Bosons with frustrated hopping on the trellis lattice at filling 1/3

Each site of the infinite trellis lattice (the 3.3.3.4.4 tiling, of ladders joined by zigzag bonds) holds any number of bosons, n = b†b. A site has 2 leg bonds, 1 rung bond and 2 zigzag bonds.
H = Σ_leg K_ij + 2 Σ_rung K_ij + Σ_zigzag K_ij + Σ u_i, with K_ij = b_i†b_j + h.c. and u = 30n(n − 1).
Bound e, the lowest energy per site at mean density ⟨n⟩ = 1/3.

Bounds and percentage ranges are rounded outwards (lower ends down, upper ends up). Gaps and other percentages come from the printed numbers.

Anderson's bound writes H as a sum of overlapping cluster Hamiltonians h, each at least its lowest level. A chemical potential handles the density: replacing u by v = u + 6n shifts e by 2. Each h conserves N = Σ n, so small N can be diagonalized (levels at or near the minimum are rounded down, to certified floors). For the tail of large N, h is bounded by a sum of one-site floors, since ±K_ij ≤ n_i + n_j.
A leg bond has h = K₁₂ + (1/6)(v₁ + v₂). On |0, 2⟩, |1, 1⟩, |2, 0⟩ it is [12, √2, 0; √2, 2, √2; 0, √2, 12]. For N = 0…2 the lowest levels are 0, −0.0001, 1.615. For whole n the floor is 5n² − 5n ≥ 0 on each end, so h ≥ 0 for all N.
A rung bond has 2 times the h of a leg bond.
A zigzag bond has the same h as a leg bond.
So e ≥ −2 − 0.0001 + 1/2 × (−0.0002) − 0.0001 ≥ −2.001.

For the star of bonds around a site, let h be 0.52u + 1.7n at the centre, plus the mean of 0.17u + 0.4n + K over its 2 leg neighbours, plus 0.14u + 0.53n + K for its rung neighbour, plus the mean of 0.17u + 0.4n + K over its 2 zigzag neighbours. For N = 0…6 the lowest levels are 0, −0.553, −0.6677, −0.575, −0.295, 0.242, 2.15. For whole n the floor is 15.6n² − 16.9n ≥ 5n − 6.3 on the centre, 2.55n² − 2.85n ≥ 5n − 5.5 on each of 2 tips, 4.2n² − 4.67n ≥ 5n − 5.47 on one tip and 2.55n² − 2.85n ≥ 5n − 5.5 on each of 2 tips, so h ≥ 5N − 33.77, which is at least 1.23 from N = 7 on. The stars add up to H with u replaced by u + 3.03n, so e ≥ −1.01 − 0.6677 ≥ −1.678.

Trial states bound e from above. The best Gutzwiller product of one-site states that was found has probabilities P(0), P(1), … ≈ 0.667, 0.332, 0.001, <0.001, … with |⟨b⟩| = 0.49; its phases are optimized over a 4-site cell. From its unrounded amplitudes, on-site energy 0.037 and hopping −0.964 give e ≤ −0.927. Products of clusters of 2 sites, holding all the rung bonds, give −0.998. Those of 4 sites, holding 1/2 of the leg bonds and all the rung bonds, give −1.024.

In the table, a cluster's bonds first have equal weights within a class, each with its share of its ends. Then each u, n and bond gets its own weight. The chemical potential is optimized for every entry. Sectors up to the listed N (lower for a row's smaller clusters) are certified one by one. A star's rim is the bonds among its tips. Gaps from the reweighted bounds to −1.024 are relative to T = 1.05, the size of the hopping energy in the cluster product.
clusters | sites | N ≤ | states in the largest sector | e ≥ (equal) | e ≥ (reweighted) | gap | seconds
bonds | 2, 2, 2 | 24 | 25 | −2.001 | −2.001 | 93% | 0.3
pairs of adjacent bonds of one class + rung bonds | 3, 3, 2 | 4 | 15 | −2.001 | −2.001 | 93% | 0.1
triangles + rung bonds | 3, 2 | 4 | 15 | −1.667 | −1.417 | 37% | 0.05
4-rings + zigzag bonds | 4, 2 | 5 | 56 | −2.001 | −1.826 | 76% | 0.09
two triangles on one bond + rung bonds | 4, 2 | 5 | 56 | −1.699 | −1.379 | 34% | 0.2
stars | 6 | 7 | 792 | −1.679 | −1.678 | 62% | 0.8
stars with their rims | 6 | 7 | 792 | −1.422 | −1.245 | 21% | 0.9

Once averaged over the lattice's symmetries, a state has the same ⟨n⟩, ⟨u⟩ and ⟨K⟩ throughout each class, and reweighting exploits that. The optimum of the equally weighted stars with their rims has these uncertified averages:
part | averages | its best share of the class's u or K
α: 1 site of degree 5 | ⟨n⟩ = 0.36, ⟨u⟩ = 0.000 | 0.41
β: 2 sites of degree 2 | ⟨n⟩ = 0.16, ⟨u⟩ = 0.022 | 0.33
γ: 1 site of degree 1 | ⟨n⟩ = 0.52, ⟨u⟩ = 0.000 | 0.12
δ: 2 sites of degree 3 | ⟨n⟩ = 0.31, ⟨u⟩ = 0.004 | 0.14
2 leg bonds α–β | ⟨K⟩ = −0.27 | 0.99
1 rung bond α–γ | ⟨K⟩ = −0.86 | 1.00
2 zigzag bonds α–δ | ⟨K⟩ = −0.05 | 0.59
2 zigzag bonds β–δ | ⟨K⟩ = −0.31 | 0.41
1 leg bond δ–δ | ⟨K⟩ = −0.61 | 0.01
After reweighting, ⟨u⟩ = 0.018 on sites, ⟨K⟩ = −0.48 on leg bonds, ⟨K⟩ = −0.65 on rung bonds and ⟨K⟩ = −0.13 on zigzag bonds. Leaving the weights of n, of u or of the bonds unoptimized gives −1.345, −1.248 or −1.331. With all weights free, also making equivalent sites agree on every P(n) up to n = 4 adds nothing visible. At the reweighted optimum (−1.245) the 6-site cluster has N = 2, and P(n) ≈ 0.667, 0.333, <0.001, … on a site of degree 5, against 0.667, 0.333, <0.001, … in the cluster product. Thus −1.245 ≤ e ≤ −1.024, and the Gutzwiller bound is too high by 9.2% to 31% of T.

With the hopping scaled by s, using reweighted stars with their rims:
s | e ≥ | Gutzwiller e ≤ | its largest |⟨b⟩|
1/4 | −0.308 | −0.224 | 0.48
1/2 | −0.618 | −0.454 | 0.48
3/4 | −0.930 | −0.688 | 0.49
5/4 | −1.562 | −1.170 | 0.50
3/2 | −1.880 | −1.418 | 0.50
2 | −2.522 | −1.925 | 0.51
As e is concave in s, the true hopping energy at s = 1 is at least (−2.522 + 1.024)/1 = −1.498 and at most (−1.024 + 0.308)/0.75 < −0.954.